Interstitial ordering on the ABC-stacked triangular lattice, with V₁, V₂, W₁ and W₂

The infinite ABC-stacked triangular lattice consists of the integer points (x, y, z) with x − y ≡ z mod 3, with metric R² = x² + xy + y² + 4z². Each site has an occupation n = 0 or 1, and H = Σ V nᵢnⱼ + Σ W nᵢnⱼnₖ, counting each pair once, with couplings labelled by symmetry class. The particles model guest atoms in the galleries of a layered oxide, ignoring any lower symmetry of the host. W₁ acts on every image of the equilateral triangle (2,−1,0), (0,0,0), (1,1,0) (2 per site). W₂ acts on every image of the triangle (0,0,0), (1,1,0), (1,0,1) (6 per site).

class | R² | example | pairs per site
1 | 3 | (0,0,0) to (1,1,0) | 3
2 | 5 | (0,0,0) to (1,0,1) | 3

Bound the least energy per site E₀ at each filling θ from 0 to 1, for (V₁, V₂, W₁, W₂) = (20, −10, 7, 9), (12, 2, 1, 1), (20, 15, 7, −8), (5, 1, −2, 1) and (12, 13, 5, 1).

With spatial averages θ = ⟨n⟩, P = ⟨nᵢnⱼ⟩ and T = ⟨nᵢnⱼnₖ⟩, the energy per site is E = 3V₁P₁ + 3V₂P₂ + 2W₁T₁ + 6W₂T₂. An inequality that holds in every state of a small cluster can be averaged over all the cluster's symmetry images. That makes it a linear constraint on these moments in any configuration, periodic or not. Below, a, b, c, … are the values on a cluster's sites, in order, and brackets give the classes of their pairs. Coexisting domains of two structures attain the chord between their points (θ, E). Kanamori's method proves a chord to be E₀ by writing E minus the chord as a sum of nonnegative terms.

For (20, −10, 7, 9), E = 60P₁ − 30P₂ + 14T₁ + 54T₂. A search of periodic cells suggests these structures, with moments (θ, P₁, P₂, T₁, T₂):
I: the empty lattice; (0, 0, 0, 0, 0); E = 0
II: particles only where y ≡ 0 mod 3 (3-site cell); (1/3, 0, 1/9, 0, 0); E = −10/3
III: particles only where y ≡ 0 mod 2 (2-site cell); (1/2, 1/6, 1/6, 0, 0); E = 5
IV: vacancies only where y ≡ 0 mod 3 (3-site cell); (2/3, 1/3, 4/9, 0, 2/9); E = 56/3
V: vacancies only at (0,0,0), with periods (2,0,−1), (2,−2,1), (0,2,1) (4-site cell); (3/4, 1/2, 1/2, 1/4, 1/4); E = 32
VI: the full lattice; (1, 1, 1, 1, 1); E = 98

On the tetrahedron a (2,−1,0), b (0,0,0), c (1,1,0), d (1,0,1) [ad, bd, cd in class 2; abd, acd, bcd in T₂], L₁ = ⟨abcd + d(1−a)(1−b)(1−c)⟩ = θ − 3P₂ + 3T₂ ≥ 0.
Chord I–II is exact, as E + 10θ = 10L₁ + 60P₁ + 14T₁ + 24T₂ ≥ 0.
On the equilateral triangle a (2,−1,0), b (0,0,0), c (1,1,0) [all pairs in class 1], the integer N = a+b+c has ⟨N⟩ = 3θ and ⟨N²⟩ = 3θ + 6P₁, so (N−1)(N−2) ≥ 0 gives L₂ = 1 − 3θ + 3P₁ ≥ 0.
Chord II–III is exact, as E − (50θ − 20) = 10L₁ + 20L₂ + 14T₁ + 24T₂ ≥ 0.
On (0,0,0), (1,1,0), (1,0,1) [ab in class 1; ac, bc in 2; abc in T₂], L₃ = ⟨(1−a)(1−b)(1−c)⟩ = 1 − 3θ + P₁ + 2P₂ − T₂ ≥ 0.
Chord III–IV is exact, as E − (82θ − 36) = 26L₁ + 12L₂ + 24L₃ + 14T₁ ≥ 0.
On (2,−1,0), (0,0,0), (1,1,0) [all pairs in class 1; abc in T₁], ⟨a(1−b)(1−c) + b(1−a)(1−c) + c(1−a)(1−b)⟩ = 3θ − 6P₁ + 3T₁, so L₄ = θ − 2P₁ + T₁ ≥ 0.
On (0,0,0), (1,1,0), (1,0,1) [ac, bc in class 2; abc in T₂], L₅ = ⟨c(1−a)(1−b)⟩ = θ − 2P₂ + T₂ ≥ 0.
Chord IV–V is exact, as E − (160θ − 88) = 26L₁ + 88L₃ + 14L₄ + 64L₅ ≥ 0.
On (0,0,0), (1,0,1) [in class 2], L₆ = ⟨(1−a)(1−b)⟩ = 1 − 2θ + P₂ ≥ 0.
Chord V–VI is exact, as E − (264θ − 166) = 88L₃ + 14L₄ + 142L₅ + 78L₆ ≥ 0.

So at chemical potential μ the ground state has θ = 1/3 for −10 < μ < 50, θ = 1/2 for 50 < μ < 82, θ = 2/3 for 82 < μ < 160 and θ = 3/4 for 160 < μ < 264. A linear program at fixed θ also bounds E₀, starting from the range that the one-site moment leaves each term alone (Fréchet's inequalities). The table gives its bound at the θ of II, III, IV and V as larger clusters are admitted, and the worst gap there, relative to the 400/27 by which IV beats a random arrangement with the same θ, which has E = 904/27.

θ | 1/3 | 1/2 | 2/3 | 3/4 | gap
each term alone (Fréchet) | −10 | −15 | 0 | 49/2 | 135%
plus L on ≤ 3 sites | −5 | 5/2 | 10 | 32 | 59%
plus L on ≤ 4 sites | −10/3 | 5 | 56/3 | 32 | 0

For (12, 2, 1, 1), E = 36P₁ + 6P₂ + 2T₁ + 6T₂. The candidates are:
I: θ = 0, E = 0
VII: particles only at (0,0,0), with periods (2,0,−1), (2,−2,1), (0,2,1) (4-site cell); (1/4, 0, 0, 0, 0); E = 0
II: θ = 1/3, E = 2/3
III: θ = 1/2, E = 7
IV: θ = 2/3, E = 16
V: θ = 3/4, E = 23
VI: θ = 1, E = 50

Chord I–VII is exact, as E = 36P₁ + 6P₂ + 2T₁ + 6T₂ ≥ 0.
On the tetrahedron a (2,−1,0), b (0,0,0), c (1,1,0), d (1,0,1) [ab, ac, bc in 1; ad, bd, cd in 2], N = a+b+c+d has ⟨N⟩ = 4θ and ⟨N²⟩ = 4θ + 6P₁ + 6P₂, so (N−1)(N−2) ≥ 0 gives L₇ = 1 − 4θ + 3P₁ + 3P₂ ≥ 0.
Chord VII–II is exact, as E − (8θ − 2) = 2L₇ + 30P₁ + 2T₁ + 6T₂ ≥ 0.
Chord II–III is exact, as E − (38θ − 12) = 10L₂ + 2L₇ + 2T₁ + 6T₂ ≥ 0.
Chord III–IV is exact, as E − (54θ − 20) = 6L₁ + 8L₂ + 12L₃ + 2T₁ ≥ 0.
Chord IV–V is exact, as E − (84θ − 40) = 6L₁ + 40L₃ + 2L₄ + 28L₅ ≥ 0.
Chord V–VI is exact, as E − (108θ − 58) = 40L₃ + 2L₄ + 46L₅ + 18L₆ ≥ 0.
So θ = 1/4 for 0 < μ < 8, θ = 1/3 for 8 < μ < 38, θ = 1/2 for 38 < μ < 54, θ = 2/3 for 54 < μ < 84 and θ = 3/4 for 84 < μ < 108. At θ = 2/3 the linear program's bound, with Fréchet's inequalities always kept, drops from 16 to 14 without L₁ and 44/3 without L₃. No other single L matters there.

For (20, 15, 7, −8), E = 60P₁ + 45P₂ + 14T₁ − 48T₂. The candidates are:
I: θ = 0, E = 0
VII: θ = 1/4, E = 0
II: θ = 1/3, E = 5
VIII: particles only where x + z ≡ 0 mod 2 (2-site cell); (1/2, 1/6, 1/3, 0, 1/6); E = 17
IV: θ = 2/3, E = 88/3
VI: θ = 1, E = 71

On (0,0,0), (1,1,0), (1,0,1) [ab in class 1; abc in T₂], L₈ = ⟨ab(1−c)⟩ = P₁ − T₂ ≥ 0.
Chord I–VII is exact, as E = 48L₈ + 12P₁ + 45P₂ + 14T₁ ≥ 0.
On the tetrahedron a (2,−1,0), b (0,0,0), c (1,1,0), d (1,0,1) [ab, ac, bc in 1; ad, bd, cd in 2; abd, acd, bcd in T₂], L₉ = ⟨abc(1−d) + (1−a)(1−b)(1−c)(1−d)⟩ = 1 − 4θ + 3P₁ + 3P₂ − 3T₂ ≥ 0.
Chord VII–II is exact, as E − (60θ − 15) = 3L₈ + 15L₉ + 12P₁ + 14T₁ ≥ 0.
Chord II–VIII is exact, as E − (72θ − 19) = 4L₂ + 3L₈ + 15L₉ + 14T₁ ≥ 0.
Chord VIII–IV is exact, as E − (74θ − 20) = 3L₂ + 3L₅ + 17L₉ + 14T₁ ≥ 0.
Chord IV–VI is exact, as E − (125θ − 54) = 37L₃ + 14L₄ + 40L₅ + 17L₉ ≥ 0.
So θ = 1/4 for 0 < μ < 60, θ = 1/3 for 60 < μ < 72, θ = 1/2 for 72 < μ < 74 and θ = 2/3 for 74 < μ < 125. At θ = 2/3 the linear program's bound drops from 88/3 to 29 without L₅ and 53/2 without L₉. No other single L matters there.

For (5, 1, −2, 1), E = 15P₁ + 3P₂ − 4T₁ + 6T₂. The candidates are:
I: θ = 0, E = 0
VII: θ = 1/4, E = 0
II: θ = 1/3, E = 1/3
III: θ = 1/2, E = 3
IX: vacancies only where 4x + 2y − z ≡ 0 mod 9 (3-site cell); (2/3, 4/9, 1/3, 1/3, 1/9); E = 7
V: θ = 3/4, E = 19/2
VI: θ = 1, E = 20

On the sites of L₄, ⟨ab(1−c) + ac(1−b) + bc(1−a)⟩ = 3P₁ − 3T₁, so L₁₀ = P₁ − T₁ ≥ 0.
Chord I–VII is exact, as E = 4L₁₀ + 11P₁ + 3P₂ + 6T₂ ≥ 0.
Chord VII–II is exact, as E − (4θ − 1) = L₇ + 4L₁₀ + 8P₁ + 6T₂ ≥ 0.
On the sites of L₄, L₁₁ = ⟨(1−a)(1−b)(1−c)⟩ = 1 − 3θ + 3P₁ − T₁ ≥ 0.
Chord II–III is exact, as E − (16θ − 5) = L₇ + 4L₁₁ + 6T₂ ≥ 0.
On the octahedron a (0,0,0), b (1,1,0), c (−1,2,0), d (1,0,1), e (−1,1,1), f (0,2,1), add these lines, whose means follow the arrows:
  −(a + b + c + d + e + f) → −6θ
  ab + ac + bc + de + df + ef → 6P₁
  −2(abc + def) → −4T₁
  abd + ace + ade + bcf + bdf + cef → 6T₂
Over 2⁶ states the least sum is −2, so L₁₂ = 1 − 3θ + 3P₁ − 2T₁ + 3T₂ ≥ 0.
Chord III–IX is exact, as E − (24θ − 9) = 3L₁ + 6L₃ + 2L₁₁ + L₁₂ ≥ 0.
Chord IX–V is exact, as E − (30θ − 13) = 3L₁ + 3L₃ + 6L₆ + 4L₁₁ ≥ 0.
Chord V–VI is exact, as E − (42θ − 22) = 3L₄ + 6L₅ + 15L₆ + 7L₁₁ ≥ 0.
So θ = 1/4 for 0 < μ < 4, θ = 1/3 for 4 < μ < 16, θ = 1/2 for 16 < μ < 24, θ = 2/3 for 24 < μ < 30 and θ = 3/4 for 30 < μ < 42.

For (12, 13, 5, 1), E = 36P₁ + 39P₂ + 10T₁ + 6T₂. The candidates are:
I: θ = 0, E = 0
VII: θ = 1/4, E = 0
X: particles only where 4x + 2y − z ≡ 0 mod 9 (3-site cell); (1/3, 1/9, 0, 0, 0); E = 4
III: θ = 1/2, E = 25/2
IV: θ = 2/3, E = 92/3
V: θ = 3/4, E = 83/2
VI: θ = 1, E = 91

Chord I–VII is exact, as E = 36P₁ + 39P₂ + 10T₁ + 6T₂ ≥ 0.
Chord VII–X is exact, as E − (48θ − 12) = 12L₇ + 3P₂ + 10T₁ + 6T₂ ≥ 0.
On the sites of L₁₂, add:
  −2(a + b + c + d + e + f) → −12θ
  2(ad + ae + bd + bf + ce + cf) → 12P₂
  2(abc + def) → 4T₁
  −(abd + ace + ade + bcf + bdf + cef) → −6T₂
Over 2⁶ states the least sum is −4, so L₁₃ = 2 − 6θ + 6P₂ + 2T₁ − 3T₂ ≥ 0.
Chord X–III is exact, as E − (51θ − 13) = 12L₇ + (1/2)L₁₃ + 9T₁ + (15/2)T₂ ≥ 0.
Chord III–IV is exact, as E − (109θ − 42) = 17L₁ + 24L₃ + 4L₁₁ + 7L₁₃ ≥ 0.
Chord IV–V is exact, as E − (130θ − 56) = 17L₁ + 45L₃ + 21L₄ + 11L₁₁ ≥ 0.
Chord V–VI is exact, as E − (198θ − 107) = 56L₃ + 10L₄ + 62L₅ + 51L₆ ≥ 0.
So θ = 1/4 for 0 < μ < 48, θ = 1/3 for 48 < μ < 51, θ = 1/2 for 51 < μ < 109, θ = 2/3 for 109 < μ < 130 and θ = 3/4 for 130 < μ < 198.

The searches whose results were kept took 1 s.